20 free fermions in a floor plan of seven rectangles

· · A · ·
B C D E F
· G · · ·

The lettered columns are 2, 3, 2, 1 and 2 wide, and the rows, from the top, 1, 1 and 1 high. Spinless fermions fill the lowest 20 levels λₙ of the continuum −∇² in their union, which has hard walls. Bound each level and the total energy. Which level is sin πx sin πy?

Bounds are rounded outwards (lower ones down, upper ones up). Gaps and percentages come from the printed bounds.

With area 15, the Li–Yau bound on the sum is 2π×20²/15 ≥ 167.5. Cutting the region into rectangles, and freeing each side that isn't entirely wall, lowers every level. A rectangle's levels are π² times the sum of (half-waves/length)² along x and y:

piece | size | hard on | levels/π²
AD | 2×2 | bottom, top | 0 + (1/2)² = 1/4; (1/2)² + (1/2)² = 1/2; 0 + 1 = 1; (1/2)² + 1 = 5/4; 1 + (1/2)² = 5/4; 1 + 1 = 2; too high: 0 + (3/2)² = 9/4
B | 2×1 | left, bottom, top | (1/4)² + 1 = 17/16; (3/4)² + 1 = 25/16; too high: (5/4)² + 1 = 41/16
CG | 3×2 | bottom, top | 0 + (1/2)² = 1/4; (1/3)² + (1/2)² = 13/36; (2/3)² + (1/2)² = 25/36; 0 + 1 = 1; (1/3)² + 1 = 10/9; 1 + (1/2)² = 5/4; (2/3)² + 1 = 13/9; 1 + 1 = 2; (4/3)² + (1/2)² = 73/36; too high: 0 + (3/2)² = 9/4
EF | 3×1 | right, bottom, top | (1/6)² + 1 = 37/36; (1/2)² + 1 = 5/4; (5/6)² + 1 = 61/36; too high: (7/6)² + 1 = 85/36

Hard partitions raise every level:

piece | size | levels/π²
AD | 2×2 | (1/2)² + (1/2)² = 1/2; (1/2)² + 1 = 5/4; 1 + (1/2)² = 5/4; 1 + 1 = 2; (1/2)² + (3/2)² = 5/2; (3/2)² + (1/2)² = 5/2; too high: 1 + (3/2)² = 13/4
B | 2×1 | (1/2)² + 1 = 5/4; 1 + 1 = 2; too high: (3/2)² + 1 = 13/4
CG | 3×2 | (1/3)² + (1/2)² = 13/36; (2/3)² + (1/2)² = 25/36; (1/3)² + 1 = 10/9; 1 + (1/2)² = 5/4; (2/3)² + 1 = 13/9; 1 + 1 = 2; (4/3)² + (1/2)² = 73/36; (1/3)² + (3/2)² = 85/36; (2/3)² + (3/2)² = 97/36; too high: (4/3)² + 1 = 25/9
EF | 3×1 | (1/3)² + 1 = 10/9; (2/3)² + 1 = 13/9; 1 + 1 = 2; too high: (4/3)² + 1 = 25/9

Crouzeix–Raviart levels μₙ on triangles of diameter at most h give 1/λₙ ≤ 1/μₙ + (0.1893h)² (Liu). This proves λ₂₂ ≥ 25.6, which lets the Lehmann–Goerisch method turn 21 piecewise polynomial Ritz functions into lower bounds. Level by level, there are four lower bounds and two upper ones:

n | ≥ cut | ≥ enclosing 10×3 box | ≥ Liu | ≥ Lehmann | ≤ Ritz | ≤ partitioned
1 | 2.46 | 1.19 | 3.40 | 3.4276 | 3.4277 | 3.57
2 | 2.46 | 1.49 | 4.43 | 4.4861 | 4.4862 | 4.94
3 | 3.56 | 1.98 | 6.18 | 6.2521 | 6.2522 | 6.86
4 | 4.93 | 2.67 | 9.07 | 9.2401 | 9.2403 | 10.97
5 | 6.85 | 3.56 | 9.92 | 10.0528 | 10.0529 | 10.97
6 | 9.86 | 4.48 | 10.72 | 10.8583 | 10.8585 | 12.34
7 | 9.86 | 4.64 | 11.02 | 11.1434 | 11.1436 | 12.34
8 | 10.14 | 4.78 | 11.24 | 11.3910 | 11.3911 | 12.34
9 | 10.48 | 5.27 | 12.10 | 12.2681 | 12.2682 | 12.34
10 | 10.96 | 5.93 | 13.25 | 13.4516 | 13.4517 | 14.26
11 | 12.33 | 5.96 | 13.47 | 13.6712 | 13.6713 | 14.26
12 | 12.33 | 6.85 | 15.82 | 16.0939 | 16.0942 | 19.74
13 | 12.33 | 7.41 | 16.37 | 16.6573 | 16.6576 | 19.74
14 | 12.33 | 7.93 | 16.40 | 16.7377 | 16.7380 | 19.74
15 | 14.25 | 9.09 | 19.33 | 19.7387 | 19.7394 | 19.74
16 | 15.42 | 9.22 | 19.38 | 19.7461 | 19.7469 | 20.02
17 | 16.72 | 9.96 | 20.68 | 21.1689 | 21.1700 | 23.31
18 | 19.73 | 10.26 | 22.71 | 23.2099 | 23.2115 | 24.68
19 | 19.73 | 10.70 | 23.67 | 24.2601 | 24.2658 | 24.68
20 | 20.01 | 10.75 | 23.85 | 24.4089 | 24.4220 | 26.60

Below, bracketing sums the cut and partitioned columns, and the finer Liu row and the last row sum theirs. The other rows are separate runs. Rows with a polynomial degree use Lehmann–Goerisch and Ritz, on meshes that are plain or graded towards the re-entrant corners. Liu's totals are compared with the last upper bound.

method | size | total ≥ | total ≤ | gap/upper | time
bracketing | 4 and 4 pieces | 226 | 314 | 28% | –
Liu, h = 0.53 | 548 edges | 226.1 | – | 22% | 0.1 s
Liu, h = 0.13 | 9104 edges | 283.0 | – | 1.8% | 2.3 s
degree 2 | 165 functions | no bound, as Ritz value 21 is 28.24 | 307.5 | – | 10 ms
degree 3 | 391 functions | 267 | 290 | 7.9% | 40 ms
degree 3, graded | 835 functions | 277 | 290 | 4.5% | 70 ms
degree 5, graded | 3651 functions | 288.263 | 288.290 | 0.0094% | 0.4 s

The function sin πx sin πy vanishes on every grid line, so 2π² = 19.739… is an exact level. Only the enclosure of λ₁₅ contains it, so it is that level, and simple. It has 15 nodal domains, which is all that Courant's theorem allows.